Bounds on the magnetization of the Hubbard model on the square tube at n = 1

Spin-½ electrons move on an infinite one-dimensional lattice with sites A, B, C and D in each cell. Each cell's bonds, with the far end's cell offset in brackets, are of two types:
  α (legs): A–A(1), B–B(1), C–C(1), D–D(1)
  β (rungs): A–B, A–D, B–C, C–D
Each site has four bonds.

  H = −Σ_bonds t T_ij + Σ_sites (U/2) q_i²,

with T_ij = Σ_σ (c†_iσ c_jσ + h.c.) and q_i = n_i − 1. Here t = 1 and U = 8. There is n = 1 electron per site. Let m be twice the total Sᶻ per site, and e(m) the lowest energy per site at that m. How large can m be in a ground state, with and without a field term −b m?

Bounds are rounded outwards (lower ones down, upper ones up), and the lines' intercepts down; a tiny safety margin can shift even round values. Percentages come from the printed numbers, and the percentage of saturation is rounded up.

Lower bounds come from Anderson's argument. In a symmetry-averaged state equivalent terms have equal means, so one cell of H − 2bSᶻ has the same mean as any cluster operator h with the same total coefficient for each type of term. That mean is at least the lowest level of h over all particle numbers. All sites are equivalent. The coefficients are optimized on the sites A0 B0 C0 B1, and then on A0 B0 A1 B1 C1 D1 A2 B2, there with T_ij and S_i·S_j allowed on further pairs (S_i the spin at i), in 8 s a point. Sites are named by position, so B1 is site B of cell 1. Upper bounds are from matrix-product states of bond dimension up to 56. The gap between the two is given relative to the energy 0.509 that the lowest trial state gains over uncorrelated sites, filled at random so as to minimize just the on-site terms. These have energy 0.

At m = 1/4, with sites numbered from 1 as listed, the coefficients on four sites, at b = 0.47, round to
  h = −4 T_24 − 4(T_12 + T_23)/2 + 12.4 q_2² + 3.6 q_4² − 0.01(Sᶻ_1 + Sᶻ_3)/2 − 2.85 Sᶻ_2 − 0.9 Sᶻ_4.
With 0, 1, 2, … electrons the lowest levels are about 16.00, 0.29, −4.43, −4.714, −4.717, −4.714, −4.43, 0.29, 16.00. The proved minimum gives e ≥ [−4.7166 + 0.47]/4 ≥ −1.062.

At m = 5/6, the coefficients on four sites, at b = 1.76, round to
  h = −4 T_24 − 4(T_12 + T_23)/2 + 1.68(q_1² + q_3²)/2 + 11.43 q_2² + 2.89 q_4² − 3.16(Sᶻ_1 + Sᶻ_3)/2 − 7.04 Sᶻ_2 − 3.88 Sᶻ_4.
The levels are about 16.00, −0.81, −4.57, −6.20, −7.040, −6.20, −4.57, −0.81, 16.00. The proved minimum gives e ≥ [−7.0401 + 1.76 × 10/3]/4 ≥ −0.294.

The table's other lower bounds, including all those on 8 sites, come from separate certificates that are not shown. Unless stated otherwise, what follows uses the better lower bound in each row. Full polarization is m = 1. Each certificate holds at every m, as a line of slope b below e(m).
m | lower bound, 4 sites | lower bound, 8 sites | upper bound | gap | the better bound's line
0 | −1.124 | −0.699 | −0.509 | 37% | −0.699 + 0.002m
1/4 | −1.062 | −0.645 | −0.459 | 37% | −0.74 + 0.378m
1/2 | −0.880 | −0.524 | −0.384 | 28% | −0.83 + 0.612m
2/3 | −0.587 | −0.408 | −0.296 | 22% | −0.931 + 0.784m
3/4 | −0.440 | −0.337 | −0.239 | 19% | −1.326 + 1.318m
5/6 | −0.294 | −0.225 | −0.170 | 11% | −1.347 + 1.346m
The fully polarized state is a single product state, with e(1) = 0 exactly.

Without a field, no line may lie above a trial energy at the ground state's m. Here the state with m = 0 reaches −0.509, so m ≤ (−0.509 + 0.830)/0.612 ≤ 0.53. That is 53% of saturation at most. The lattice is bipartite with equal sublattices and half filled, so by Lieb's theorem finite periodic samples of even length have singlet ground states. By convexity and spin reversal e(0) is the minimum, so full polarization costs at least 0.000 + 0.509 = 0.509 and at most 0.000 + 0.699 = 0.699 per site. To beat the state with m = 5/6, saturation needs b ≥ (0.000 + 0.170)/(1/6) ≥ 1.020.

In a field, m minimizes e − bm. A line a + sm and a trial value Φ of e − bm then require a + (s − b)m ≤ Φ.
  At b = 0.3 the state with m = 1/4 reaches −0.534, so m ≤ (−0.534 + 1.347)/(1.346 − 0.3) ≤ 0.78.
  At b = 0.5 the state with m = 1/2 reaches −0.634, so m ≤ (−0.634 + 1.347)/(1.346 − 0.5) ≤ 0.85.
  At b = 0.8 the state with m = 3/4 reaches −0.839, so m ≥ (−0.839 + 0.740)/(0.378 − 0.8) ≥ 0.23 and m ≤ (−0.839 + 1.347)/(1.346 − 0.8) ≤ 0.94.
  At b = 1.1 the state with m = 1 reaches −1.100, so m ≥ (−1.100 + 0.830)/(0.612 − 1.1) ≥ 0.55.

Convexity also brackets the field that holds a given m between chords (lower limits under 0.01 are left out):
  m = 1/4: b ≤ (−0.239 + 0.645)/0.5 ≤ 0.82
  m = 1/2: b ≤ (0.000 + 0.524)/0.5 ≤ 1.05
  m = 2/3: b ≥ (−0.408 + 0.509)/(2/3) ≥ 0.15 and b ≤ (0.000 + 0.408)/(1/3) ≤ 1.23
  m = 3/4: b ≥ (−0.337 + 0.459)/0.5 ≥ 0.24 and b ≤ (0.000 + 0.337)/0.25 ≤ 1.35
  m = 5/6: b ≥ (−0.225 + 0.384)/(1/3) ≥ 0.47 and b ≤ (0.000 + 0.225)/(1/6) ≤ 1.35